Two proposed lower bounds for masses 5, 1 and 4 and charges −1, −1/2 and 12

In the 3D continuum (ħ = 1), three particles with masses 5, 1 and 4 and charges −1, −1/2 and 12 have
H = p₁²/10 + p₂²/2 + p₃²/8 + 1/(2r₁₂) − 12/r₁₃ − 6/r₂₃.
E is the bottom of the spectrum at zero total momentum.
Test these claims.
(a) With reduced masses the bare state is exp(−80r₁₃/3 − 4.8r₂₃), where ⟨r₁₂⟩ ≤ 0.3191. Bazley's projection gives E ≥ −174.4 + min((1/2)/0.3191, 10.8).
(b) p₃² = (p₁ + p₂)² ≤ 2p₁² + 2p₂² decouples the particles, with masses 10/7 and 2/3. Dropping the repulsion, E ≥ −(10/7)·12²/2 − (2/3)·6²/2.

Final and intermediate bounds are rounded outwards (lower ones down, upper ones up), with their coefficients rounded in the safe direction and the masses around a fixed centre up. The gap comes from the printed bounds.

1. A trial state. Any state's mean energy bounds E from above. Put r₁₂ = x + y, r₁₃ = x + z, r₂₃ = y + z, with volume r₁₂r₁₃r₂₃ dx dy dz. For the weight exp(−αx − βy − γz), let Π = αβγ. In units of 1/Π³, the overlap (the integral of 1) is 2(α + β + γ)(αβ + αγ + βγ) − 4Π, and the integral of 1/r₁₂ is 2α²β² + (α + β + γ)Π. By parts, ψ = e^(−F) has ⟨p²⟩ = ⟨∇²F⟩/2. Take ψ = exp(−r₁₂/2 − 11r₁₃/2 − r₂₃/2).
ψ² has (α, β, γ) = (12, 2, 12), Π = 288 and overlap 2·26·192 − 4·288 = 8832. 1/r₁₂ gives 2·24² + 7488 = 8640, 1/r₁₃ gives 2·144² + 7488 = 48960 and 1/r₂₃ gives 2·24² + 7488 = 8640.
Then p₁² gives (1/2)·8640 + (11/2)·48960 = 273600, p₂² gives (1/2)·8640 + (1/2)·8640 = 8640 and p₃² gives (11/2)·48960 + (1/2)·8640 = 273600. The kinetic energy is 0.1·273600 + (1/2)·8640 + (1/8)·273600 = 65880 and the net attraction is −(1/2)·8640 + 12·48960 + 6·8640 = 635040.
Multiplying the exponents by λ gives ⟨H⟩ ≤ 7.459240λ² − 71.90217λ. At λ ≈ 4.820, E ≤ −71.90217²/(4·7.459240) ≤ −173.272.

2. A bound that holds. Since p₃² = (p₁ + p₂)² = 2p₁²/3 − 2p₂² + 3((1/3)p₁ + p₂)², the kinetic energy is at least that of masses 2.73 and 2 around a fixed centre. Without 1/(2r₁₂) the ground state is exp(−32.76r₁₃ − 12r₂₃), at −196.56 − 36 = −232.56, and the next level is 27 higher. The bare ground state has ⟨r₁₂⟩ = 3/65.52 + 3/24 − (3·32.76² + 7·32.76·12 + 3·12²)/(2·44.76³) ≤ 0.1351, so by Cauchy–Schwarz 1/(2r₁₂) is at least (1/2)/0.1351 times its projector. That lifts this one state and leaves the next level where it is.
E ≥ −232.56 + min((1/2)/0.1351, 27) ≥ −228.860.

3. The claims.
(a) comes to −172.834 (rounded down), and is false: the trial state lies at least 0.438 below it. That state isn't an eigenfunction without repulsion. The term (1/4)p₁·p₂ takes both signs, and a correlated state can make it negative.
(b) comes to −114.858 (rounded down), and is false: the trial state lies at least 58.414 below it. That raises the kinetic energy, where a lower bound has to lower it.

Result: −228.860 ≤ E ≤ −173.272. The gap is 32.1% of the trial state's total binding, 173.272.